Weighted clusters for the spin-1/2 XXZ model on the triangular kagome lattice, J = (0.8, 1), Δ = −0.25

Spins 1/2 sit on the infinite triangular kagome lattice (a kagome lattice with a small triangle set into each triangle). Its 2D cell has nine sites (A1 to A3, B1 to B6), and B5(0,−1) is B5 shifted by (0,−1) cells. Each cell's 18 bonds form two symmetry classes:
class 1, J₁ = 0.8: A1–B1, A1–B3, A1–B5(0,−1), A1–B6(0,−1), A2–B1, A2–B2, A2–B4, A2–B5, A3–B2, A3–B3, A3–B4(−1,0), A3–B6(−1,0) (making a connected net)
class 2, J₂ = 1: B1–B2, B1–B3, B2–B3, B4–B5, B4–B6, B5–B6 (making triangles)
H = Σ J (SˣᵢSˣⱼ + SʸᵢSʸⱼ + Δ SᶻᵢSᶻⱼ) counts each bond once, with Δ = −0.25 and ħ = 1. Bound the ground-state energy per site, e.

Bounds are rounded outwards (lower ones down, upper ones up). Gaps and percentages come from the printed numbers.

Let t₁, t₂ be the means of ⟨SˣSˣ + SʸSʸ⟩ over each class and z₁, z₂ those of ⟨SᶻSᶻ⟩ over each class. Then e = (16/15)t₁ + (2/3)t₂ − (4/15)z₁ − (1/6)z₂. One bond splits by its total Sᶻ, with levels −0.35, 0.45, −0.05 in class 1; −0.4375, 0.5625, −0.0625 in class 2. Term by term, e ≥ −(4/3) × 0.35 − (2/3) × 0.4375 > −0.7584.

Any state bounds e from above. These repeat a unit along the given cell vectors, perhaps with commuting or disjoint gates on top, so that interval arithmetic can evaluate them on the infinite lattice.
optimized unit | repeated by | e ≤
nine unentangled spins | (1,0) (0,1) | −0.2166
nine spins with 18 commuting gates exp(−iθSᶻSᶻ), one a bond, in local axes | (1,0) (0,1) | −0.2237
one 15-site and one 12-site cluster | (1,0) (1,−3) | −0.2281
one 10-site and one 8-site cluster joined by three 4-site gates | (1,0) (1,−2) | −0.2314

For Anderson's cluster bound, spread one cell's total couplings, 9.6 for t₁, 6 for t₂, −2.4 for z₁ and −1.5 for z₂, over the matching terms in a cluster, to make an operator W. Averaged over its symmetry copies, ⟨W⟩ = 9e in the ground state, so e ≥ λ/9 for its lowest eigenvalue λ. The weights can be tuned, and other terms added with weights that cancel over equivalent places, since neither changes that average. These are six of 50 clusters tried with tuned weights, each the best trade-off of bound and simplicity in its size range, except IV, picked as a weaker contrast:
I, B1 with two of its four neighbours and one further site: B1, B2, B3, A3
II, A1 with its four neighbours and two further sites: A1, B1, B3, B5(0,−1), B6(0,−1), B2, A2
III, B1 with its four neighbours and four further sites: B1, B2, B3, A3, B4(−1,0), B6(−1,0), B5(−1,0), A1, A2
IV, A1 with its four neighbours and four further sites: A1, B1, B3, B5(0,−1), B6(0,−1), A2, A3, A2(0,−1), A3(1,−1)
V, a class-2 triangle with its three neighbours and six further sites: B1, B2, B3, A1, A2, A3, B4, B5, B4(−1,0), B5(0,−1), B6(−1,0), B6(0,−1)
VI, B1 with its four neighbours and nine further sites: B1, B2, B3, A3, A1, A2, B4, B6(0,−1), B5, B5(0,−1), B6, B4(0,−1), B4(−1,0), B6(−1,0)

The table has certified lower bounds on e, with the number of free weights in brackets. The gap is from a row's best bound to the best trial state's energy, relative to that energy's magnitude, 0.2314.
cluster | sites | bonds by class | equal weights | tuned weights | added pair terms | added four-site terms | gap | seconds
I | 4 | 2+3 | −0.4320 | −0.2528 (2) | none free | none free | 9.2% | 0.1
II | 7 | 6+4 | −0.2805 | −0.2479 (16) | −0.2469 (24) | −0.2441 (125) | 5.5% | 0.6
III | 9 | 8+6 | −0.2879 | −0.2445 (12) | −0.2428 (20) | not run | 4.9% | 0.6
IV | 9 | 8+2 | −0.3978 | −0.2917 (2) | −0.2917 (4) | −0.2917 (7) | 26% | 0.6
V | 12 | 12+6 | −0.2723 | −0.2425 (4) | none free | not run | 4.8% | 0.9
VI | 14 | 12+10 | −0.2922 | −0.2422 (20) | −0.2415 (64) | not run | 4.4% | 43
On VI, tuned weights close 82% of the gap from −0.2922 and added pair terms 1.2%. The 7 sites of II beat the 9 of IV by 0.0476.

Number the sites of V from 1 to 12. Each row's terms share its weight evenly.
for | terms | equal weight | mean in a ground state of that W | tuned weight
t₁ | 1–4, 1–5, 2–5, 2–6, 3–4, 3–6 | 4.8 | −0.167 | 7.24
t₁ | 4–10, 4–12, 5–7, 5–8, 6–9, 6–11 | 4.8 | 0.000 | 2.36
t₂ | 1–2, 1–3, 2–3 | 3 | −0.167 | 5.06
t₂ | 7–8, 9–11, 10–12 | 3 | −0.500 | 0.94
z₁ | 1–4, 1–5, 2–5, 2–6, 3–4, 3–6 | −1.2 | −0.083 | −2.19
z₁ | 4–10, 4–12, 5–7, 5–8, 6–9, 6–11 | −1.2 | 0.000 | −0.21
z₂ | 1–2, 1–3, 2–3 | −0.75 | −0.083 | −1.31
z₂ | 7–8, 9–11, 10–12 | −0.75 | −0.250 | −0.19
Equal weights let t₂ be −0.500 on 7–8 but −0.167 on the equivalent 1–2. Tuning gives these two terms the weights 0.31 and 1.7, and both means become −0.164 in a mixture of the tuned W's lowest states. For total Sᶻ = 0, 1, 2, 3, 4, W's lowest levels are −2.1828, −2.1766, −2.1321, −2.0454, −1.8110, and no other sector goes below the least of them. With these rounded weights, interval Cholesky factorization proves W ≥ −2.1828, so e ≥ −0.2426. The table's −0.2425 comes from a separate certificate, with the weights tuned to seven decimals.

The best lower bound is the table's entry for VI with added pair terms, whose certificate isn't printed. So −0.2415 ≤ e ≤ −0.2314, which is 0.0148 to 0.0249 below the unentangled state's −0.2166. Diagonalizing 9 sites with periods (1,0) (0,1) gives an uncertified −0.2366.
uncertified mean | optimum of cluster VI | best trial state | difference × coefficient in e
t₁ | −0.1526 | −0.1421 | 0.0112
t₂ | −0.1626 | −0.1598 | 0.0019
z₁ | −0.0614 | −0.0508 | −0.0028
z₂ | −0.0803 | −0.0789 | −0.0002
The last column adds up to 0.0101, which is cluster VI's gap.

Retuning cluster V, without added terms, at other values of Δ gives these bounds, beside its uncertified means:
Δ | e ≥ | t₁ | t₂ | z₁ | z₂
−0.85 | −0.3684 | 0.00 | 0.00 | 0.25 | 0.25
−0.65 | −0.2817 | 0.00 | 0.00 | 0.25 | 0.25
−0.45 | −0.2203 | −0.15 | −0.15 | −0.05 | −0.05
−0.05 | −0.2672 | −0.15 | −0.16 | −0.07 | −0.08
0.15 | −0.2925 | −0.15 | −0.17 | −0.07 | −0.08
0.55 | −0.3445 | −0.15 | −0.17 | −0.07 | −0.08
Used as a trial state at another Δ, the original ground state has energy e + ((16/15)z₁ + (2/3)z₂)(Δ + 0.25), which can't be below that row's bound. Since e ≤ −0.2314, Δ = 0.55 gives (16/15)z₁ + (2/3)z₂ ≥ (−0.3445 + 0.2314)/0.8 ≥ −0.142 and Δ = −0.45 gives (16/15)z₁ + (2/3)z₂ ≤ (−0.2203 + 0.2314)/(−0.2) ≤ −0.055.